Weighted clusters for the spin-1/2 ring-exchange model on a bond-depleted body-centred cubic lattice, J = (1, 1, 0.3, 1), K = 0.1

Spins 1/2 sit on an infinite body-centred cubic lattice with 3/8 of its bonds removed. Its 3D cell has two sites (A, B), and B(−1,−1,−1) is B shifted by (−1,−1,−1) cells. Each cell's five bonds form four symmetry classes:
class 1, J₁ = 1: A–B (making dimers)
class 2, J₂ = 1: A–B(−1,−1,−1) (making dimers)
class 3, J₃ = 0.3: A–A(1,0,0), A–A(0,1,0) (making sheets)
class 4, J₄ = 1: A–B(0,0,−1) (making dimers)
H = Σ J Sᵢ·Sⱼ + K Σ R counts each bond once, with K = 0.1 and ħ = 1. Each cell has a term R on the ring A–A(0,1,0)–A(1,1,0)–A(1,0,0). It is the cyclic permutation of the four spins plus its inverse. Bound the ground-state energy per site, e.

Bounds are rounded outwards (lower ones down, upper ones up). Unless stated otherwise, gaps and percentages come from the printed numbers.

Let c₁, c₂, c₃, c₄ be the means of ⟨S·S⟩ over each class and r that of ⟨R⟩ over the rings. Then e = 0.5 c₁ + 0.5 c₂ + 0.3 c₃ + 0.5 c₄ + 0.05 r. One bond has S·S = −3/4, 1/4 at total spin 0, 1, with levels −0.75, 0.25 in classes 1, 2 and 4; −0.225, 0.075 in class 3. R lies between −2 and 2. Term by term, e ≥ −(3/2) × 0.75 − 0.225 − (1/2) × 0.2 = −1.4500.

Any state bounds e from above. These repeat a unit along the given cell vectors, perhaps with commuting or disjoint gates on top, so that interval arithmetic can evaluate them on the infinite lattice.
optimized unit | repeated by | e ≤
four unentangled spins | (1,1,0) (1,−1,0) (0,0,1) | −0.45 + 10⁻⁶
two 12-site clusters | (2,2,1) (2,0,−1) (0,2,−1) | −0.5468
two 12-site clusters joined by six 4-site gates | (2,2,−1) (2,0,1) (0,2,1) | −0.5802

For Anderson's cluster bound, spread one cell's total couplings, 1 for c₁, 1 for c₂, 0.6 for c₃, 1 for c₄ and 0.1 for r, over the matching terms in a cluster, to make an operator W. Averaged over its symmetry copies, ⟨W⟩ = 2e in the ground state, so e ≥ λ/2 for its lowest eigenvalue λ. The weights can be tuned, and other terms added with weights that cancel over equivalent places, since neither changes that average. These are four of 34 clusters tried with tuned weights, each the best trade-off of bound and simplicity in its size range, except IV, picked as a weaker contrast:
I, B with its three neighbours and four further sites: B, A, A(0,0,1), A(1,1,1), B(−1,−1,0), B(0,0,1), A(1,0,1), A(0,1,1)
II, A with its seven neighbours and two further sites: A, B(−1,−1,−1), B(0,0,−1), B, A(−1,0,0), A(0,−1,0), A(−1,−1,0), A(1,0,0), A(0,1,0), A(1,1,0)
III, A with its seven neighbours and five further sites: A, B(−1,−1,−1), B(0,0,−1), B, A(−1,0,0), A(0,−1,0), A(−1,−1,0), A(1,0,0), A(0,1,0), A(1,1,0), A(0,0,−1), A(1,−1,0), A(−1,1,0)
IV, B with its three neighbours and nine further sites: B, A, A(0,0,1), A(1,1,1), B(1,1,0), A(1,0,1), A(0,1,1), A(1,0,0), A(0,1,0), A(1,1,0), B(0,0,−1), B(−1,−1,0), B(0,0,1)

The table has certified lower bounds on e, with the number of free weights in brackets. The gap is from a row's best bound to the best trial state's energy, relative to 0.5927, that state's depth below the infinite-temperature energy 0.0125.
cluster | sites | bonds by class | equal weights | tuned weights | added pair terms | added four-site terms | gap | seconds
I | 8 | 2+2+4+1 | −0.7110 | −0.6769 (3) | −0.6769 (4) | none free | 16% | 0.1
II | 10 | 1+2+8+2 | −0.7994 | −0.6652 (6) | −0.6650 (11) | −0.6646 (23) | 14% | 0.5
III | 13 | 2+2+12+2 | −0.7627 | −0.6561 (10) | −0.6509 (20) | not run | 12% | 3
IV | 13 | 3+3+8+3 | −0.7024 | −0.6708 (10) | −0.6586 (24) | not run | 13% | 4
On III, tuned weights close 58% of the gap from −0.7627 and added pair terms 2.8%.

Number the sites of III from 1 to 13. Each row's terms share its weight evenly.
for | terms | equal weight | mean in a ground state of that W | tuned weight
c₁ | 1–4 | 0.5 | −0.612 | 0.791
c₁ | 3–11 | 0.5 | −0.523 | 0.209
c₂ | 1–2 | 0.5 | −0.245 | 0.81
c₂ | 3–10 | 0.5 | −0.417 | 0.19
c₃ | 1–5, 1–6 | 0.1 | −0.096 | 0.368
c₃ | 1–8, 1–9 | 0.1 | −0.094 | 0.392
c₃ | 5–7, 6–7 | 0.1 | −0.111 | −0.064
c₃ | 5–13, 6–12 | 0.1 | −0.583 | −0.007
c₃ | 8–10, 9–10 | 0.1 | −0.340 | −0.082
c₃ | 8–12, 9–13 | 0.1 | −0.362 | −0.007
c₄ | 1–3 | 0.5 | −0.216 | 0.923
c₄ | 2–7 | 0.5 | −0.668 | 0.077
r | 7–5–1–6 | 0.025 | 0.043 | 0.027
r | 5–13–9–1, 6–1–8–12 | 0.05 | −0.364 | 0.043
r | 1–9–10–8 | 0.025 | −0.370 | 0.03
Equal weights let c₄ be −0.668 on 2–7 but −0.216 on the equivalent 1–3. Tuning gives these two terms the weights 0.077 and 0.92, and both means become −0.382 in a mixture of the tuned W's lowest states. For total Sᶻ = 1/2, 3/2, 5/2, 7/2, 9/2, W's lowest levels are −1.3121, −1.3121, −1.3117, −1.2994, −1.2577, and no other sector goes below the least of them. With these rounded weights, interval Cholesky factorization proves W ≥ −1.3122, so e ≥ −0.6561.

That optimum still tells apart operators that the lattice makes equivalent. Added terms equalize the sets (a), (b) and (c) in turn, each the best of up to four tried, using five of the ten further free weights.
set | added terms | mean just before its turn | weight
(a) | S·S on 1–12, 1–13 | 0.108 | −0.061
(a) | S·S on 5–6 | 0.244 | 0.021
(a) | S·S on 8–9 | 0.244 | 0.04
(b) | S·S on 2–5, 2–6 | 0.190 | 0.222
(b) | S·S on 3–8, 3–9 | 0.170 | −0.222
(c) | S·S on 1–7 | 0.214 | −0.197
(c) | S·S on 1–10 | 0.237 | 0.192
(c) | S·S on 5–9, 6–8 | 0.225 | 0.005
The 15 earlier weights are now 0.718, 0.282, 0.698, 0.302, 0.512, 0.282, −0.038, −0.016, −0.121, −0.019, 1.004, −0.004, 0.025, 0.033, 0.042. With this rounding, W ≥ −1.3027, so e ≥ −0.6514, a gain of 0.0047. With unrounded weights, the three steps bring 53%, 22% and 26% of the gain (101% in all, owing to rounding). The table's −0.6509 comes from a separate certificate, with all 20 free weights tuned to seven decimals.

The best lower bound is the table's entry for III with added pair terms, whose certificate isn't printed. So −0.6509 ≤ e ≤ −0.5802, which is 0.1302 to 0.2009 below the unentangled state's −0.45. Diagonalizing 16 sites with periods (2,2,0) (1,−1,1) (1,−1,−1) gives an uncertified −0.6352.
uncertified mean | optimum of cluster III | best trial state | difference × coefficient in e
c₁ | −0.3907 | −0.3544 | 0.0182
c₂ | −0.3909 | −0.3538 | 0.0186
c₃ | −0.1902 | −0.1700 | 0.0061
c₄ | −0.3912 | −0.3537 | 0.0188
r | −0.1467 | 0.0350 | 0.0091
The last column adds up to 0.0708, which differs from cluster III's gap of 0.0707 owing to rounding.

Retuning cluster III, without added terms, at other values of K gives these bounds, beside some of its uncertified means:
K | e ≥ | r
−0.5 | −0.9576 | 1.87
−0.3 | −0.7779 | 1.66
−0.1 | −0.6609 | 0.31
0.3 | −0.6820 | −0.51
0.5 | −0.7511 | −0.80
0.9 | −0.9402 | −1.05
Used as a trial state at another K, the original ground state has energy e + (0.5 r)(K − 0.1), which can't be below that row's bound. Since e ≤ −0.5802, K = 0.5 gives r ≥ (−0.7511 + 0.5802)/0.2 ≥ −0.855 and K = −0.1 gives r ≤ (−0.6609 + 0.5802)/(−0.1) ≤ 0.807.